Quantum bond vibrations in a C₁₄H₁₀⁺ skeleton with two five-membered rings and one six-membered ring

In a Su–Schrieffer–Heeger model without Coulomb terms, 13 π electrons in all, each of spin ½, move on 14 carbon atoms, bonded along 1–2–3–4–5–6–7–8–9–1, 3–8, 5–10–11–12–13–14–10. The one-electron matrix h has −t on each of the 16 bonds, and each t is the coordinate of its own untruncated oscillator, with the potential (t − 1)²/κ and the quantum ω. In units of an unstrained bond's hopping, κ = 0.8 and ω = 0.05. Enclose the ground energy E, counted from the free oscillators' zero-point energy.

Bounds are rounded outwards (lower ones down, upper ones up), and both terms of a bond's energy are rounded so as to lower it. The tables' gaps come from the printed numbers.

At t = 1, det(x + h) = (x² + x − 1)(x¹² − x¹¹ − 14x¹⁰ + 13x⁹ + 71x⁸ − 62x⁷ − 159x⁶ + 135x⁵ + 150x⁴ − 131x³ − 40x² + 45x − 7). The occupied Hückel levels are −2.400, −2.118, −1.567, −1.217, −0.870, −0.618, −0.505, the last singly, which before rounding give −18.084. A Lewis structure that doubles 1–2, 3–4, 5–10, 6–7, 8–9, 11–12, at t = 1.8, gives E ≤ −6·2.8 = −16.8.

At any geometry the electrons' energy is at least −tr|X| − μ, with X = h − μ, and tr|X| ≤ tr(A + XA⁻¹X)/2 for every matrix A > 0. That is quadratic in the t's, so H lies above a set of softened harmonic oscillators. For μ = 0 and a diagonal A, each atom adds −A/2. A bond gains −ct², with c the mean of 1/A on its two atoms, and its ground energy is −c/(1 − κc) + (ω/2)(√(1 − κc) − 1).
A = 2.3, as in McClelland's bound, gives E ≥ −14·1.15 − 16(0.6667 + 0.0049) = −26.8456. Better, take A = 2.2 on the ten atoms with two bonds and 2.6 on the four atoms with three bonds:
six bonds of type 2–2: c = 5/11, 1 − κc = 7/11, energy −0.7143 − 0.0051
eight bonds of type 2–3: c = 60/143, 1 − κc = 95/143, energy −0.6316 − 0.0047
two bonds of type 3–3: c = 5/13, 1 − κc = 9/13, energy −0.5556 − 0.0042
So E ≥ −(10·2.2 + 4·2.6)/2 − 6·0.7194 − 8·0.6363 − 2·0.5598 = −26.7264.

From above, relaxing the bonds to t = 1 + κp, with p the bond order, moves the levels to −3.45, −3.05, −2.30, −1.81, −1.32, −1.17, −0.65, at an elastic cost of 4.406. From the unrounded levels, that determinant gives E ≤ −22.411, and mixing in states with one phonon and one electron–hole pair gives E ≤ −22.450 (40 ms). The tables give upper minus lower bound relative to the upper bound's gain over Hückel, here 4.366. The choice A = |X|, with μ at the Fermi level, makes the inequality exact at one geometry, but here μ lies on the half-filled level, so |X| is singular. The first two rows are worked above, and the last bound is a separate certificate with a full matrix A.
A | E ≥ | gap
a number | −26.8456 | 101%
by number of bonds | −26.7264 | 98%
optimized (0.4 s) | −22.815 | 8.4%

The optimized A leaves frequencies of 0.06, 0.07, 0.13, 0.32, 0.42, 0.48, 0.54, 0.61, 0.61, 0.62, 0.67, 0.71, 0.75, 0.77, 0.79, 0.81 times ω. Against the determinant it loses 0.404, 53% of that in the potential's minimum and 47% in zero-point energy, while the phonon admixture gains 0.039. Uncertified:
bonds | relaxed t | mean t in the lower bound
1–2 | 1.56 | 1.54
1–9 | 1.49 | 1.48
2–3 | 1.29 | 1.31
3–4 | 1.61 | 1.58
3–8 | 1.35 | 1.35
4–5 | 1.33 | 1.37
5–6 | 1.42 | 1.44
5–10 | 1.49 | 1.44
6–7 | 1.54 | 1.54
7–8 | 1.48 | 1.46
8–9 | 1.39 | 1.39
10–11, 10–14 | 1.31 | 1.35
11–12, 13–14 | 1.68 | 1.59
12–13 | 1.26 | 1.34

one change | range of relaxed t | E ≥, optimized A | E ≤ | gap
ω = 0.03 | as above | −22.738 | −22.435 | 7.0%
ω = 0.3 | as above | −23.653 | −22.604 | 23%
ω = 0.5 | as above | −24.214 | −22.700 | 33%
ω = 1 | as above | −25.425 | −22.882 | 53%
κ = 0.1 | 1.04 to 1.08 | −18.701 | −18.624 | 14%
κ = 0.2 | 1.08 to 1.16 | −19.286 | −19.165 | 11%
κ = 0.3 | 1.12 to 1.24 | −19.868 | −19.708 | 9.9%
κ = 1.2 | 1.34 to 2.06 | −25.261 | −24.681 | 8.8%
κ = 1.5 | 1.38 to 2.35 | −27.136 | −26.374 | 9.2%